The 2sσ level of NaHe¹²⁺ at R = 0.3 bohr

An electron in ℝ³ has H = −½Δ − 11/r_A − 2/r_B in atomic units, with A and B fixed 0.3 apart. In ξ = (r_A+r_B)/0.3 and η = (r_B−r_A)/0.3, 2sσ has axial angular momentum m = 0, one node in ξ and no node in η. We enclose the 2sσ eigenvalue E.

Bounds are rounded outwards (lower ones down, upper ones up). Gaps and percentages come from the printed numbers, unless stated otherwise.

At R = 0 the level is the 2s state of charge 13, at −169/8. At large R, 2sσ becomes A's n = 2 parabolic state with n₁ = 1, n₂ = 0, at −121/8.

With E = −(200/9)p², 2r_Ar_B(H−E) splits into
X = −∂(ξ²−1)∂ + p²(ξ²−1) − 3.9ξ on ξ > 1 and Y = −∂(1−η²)∂ + p²(1−η²) − 2.7η on |η| < 1.
Let α be X's second eigenvalue, and β Y's lowest. Both grow with p, and they cancel at the p of 2sσ. So any p and λ with α ≥ λ ≥ −β prove E ≥ −(200/9)p², and the reverse inequalities prove the reverse.

For a lower bound take p = 0.915 and λ = 0.5, and put ν = 3.9/2p = 130/61 and x = 1.83(ξ−1). Expand in Laguerre functions, f = e^(−x/2) Σ cₖLₖ(x). X is the diagonal 3.66(k+1/2) − ν(ν−1) − 3.9, plus D†D with D = x d/dx + x/2 − 69/61. D†D is a sum of squares that link neighbouring k. Dropping the squares that reach k ≥ 3 can only lower X − 0.5. It leaves a diagonal tail ≥ 5.99 and this form, exact in the proof and rounded here:
−4.981c₀² − 1.321c₁² + 2.339c₂² + (1.131c₀ + c₁)² + (0.1311c₁ + 2c₂)².
Gaussian elimination, here and below on the exact form, gives the pivots −3.70 (c₀), 0.0423 (c₁), 4.71 (c₂). Each negative one counts an eigenvalue under λ, and with one negative pivot, α ≥ 0.5.

On series Σ (2l+1)uₗPₗ(η) of Legendre polynomials, Y + 0.5 has the form Σ [(2l+1)(l²+l−2.2)uₗ² + 2.7(l+1)(uₗ−uₗ₊₁)² + 0.837225(l+1)(l+2)(uₗ−uₗ₊₂)²/(2l+3)]. Dropping the squares that reach l ≥ 4 leaves a tail ≥ 17.8 and this symmetric 4×4 band matrix:
l | diagonal | to l+1 | to l+2 | pivot
0 | 1.058 | −2.7 | −0.5582 | 1.06
1 | 8.505 | −5.4 | −1.005 | 1.62
2 | 33.06 | −8.1 | – | 3.93
3 | 77.70 | – | – | 38.3
With no negative pivot, β ≥ −0.5 and E ≥ −(200/9)(0.915)² ≥ −18.61.

For an upper bound keep every square, but set the coefficients with k ≥ 3 or l ≥ 4 to zero, which can only raise α and β. At p = 0.91, λ = 0.48 and ν = 15/7, X − 0.48 gives
−5.009c₀² − 1.369c₁² + 2.271c₂² + (1.143c₀ + c₁)² + (0.1429c₁ + 2c₂)² + (−0.8571c₂)²,
with pivots −3.70 (c₀), 0.00416 (c₁), −12.6 (c₂), so α < 0.48. Y + 0.48 gives Σ [(2l+1)(l²+l−2.22)uₗ² + 2.7(l+1)(uₗ−uₗ₊₁)² + 0.8281(l+1)(l+2)(uₗ−uₗ₊₂)²/(2l+3)], which is about −0.39 at (u₀, u₁, u₂, u₃) = (27, 10, 2, 0). So β < −0.48 and E < −18.40.

Keeping N Laguerre and L Legendre terms, and tuning p, gives these bounds on E. The spreads are the distances between the two bounds on α, and on β, at the true p.
N | L | α spread | β spread | lower | upper | gap/(−E) | time
0 | 0 | – | – | −34.6 | none | – | 5 ms
3 | 2 | 0.001 | 1 | −22.3 | −18.0 | 23% | 7 ms
3 | 4 | 0.001 | 0.007 | −18.479 | −18.450 | 0.16% | 6 ms
4 | 6 | 0.0001 | 3×10⁻⁶ | −18.45329 | −18.45282 | 0.0025% | 6 ms
5 | 6 | 2×10⁻⁵ | 3×10⁻⁶ | −18.453093 | −18.453014 | 0.00043% | 6 ms
6 | 8 | 4×10⁻⁶ | 1×10⁻¹⁰ | −18.453056 | −18.453042 | 7.6×10⁻⁵% | 6 ms
8 | 8 | 2×10⁻⁷ | 1×10⁻¹⁰ | −18.45304875 | −18.45304808 | 3.6×10⁻⁶% | 6 ms
The first row, with no squares, solves 6p + 1.95/p − 3.8025/p² = 6.6. With long cuts but one whole group of squares omitted, the bound is −24.6 without 2.7(1−η) (33% too low), −22.8 without D†D (24% too low) and −20.1 without p²(1−η²) (8.9% too low).

Uncertified, the eigenfunctions of X and Y for 2sσ have ⟨ξ⟩ = 2.329, ⟨ξ²⟩ = 7.227, ⟨η⟩ = 0.596 and ⟨η²⟩ = 0.491. So ⟨1/r_A⟩ = (20/3)(2.329 + 0.596)/(7.227 − 0.491) = 2.89, ⟨1/r_B⟩ = (20/3)(2.329 − 0.596)/(7.227 − 0.491) = 1.72. Their unrounded values give ⟨−½Δ⟩ = 16.8 and, by the virial theorem, dE/dR = 5.4.

Changing the number of η nodes from 0, cuts that reach a gap of 0.01% before rounding give:
level | ξ, η nodes | p | N | L | E
2sσ | 1, 0 | 0.91 | 4 | 5 | [−18.454, −18.452]
3pσ | 1, 1 | 0.66 | 3 | 6 | [−9.7608, −9.7600]
4dσ | 1, 2 | 0.49 | 5 | 6 | [−5.4025, −5.4024]
5fσ | 1, 3 | 0.39 | 7 | 6 | [−3.3980, −3.3976]
6gσ | 1, 4 | 0.33 | 11 | 7 | [−2.3519, −2.3517]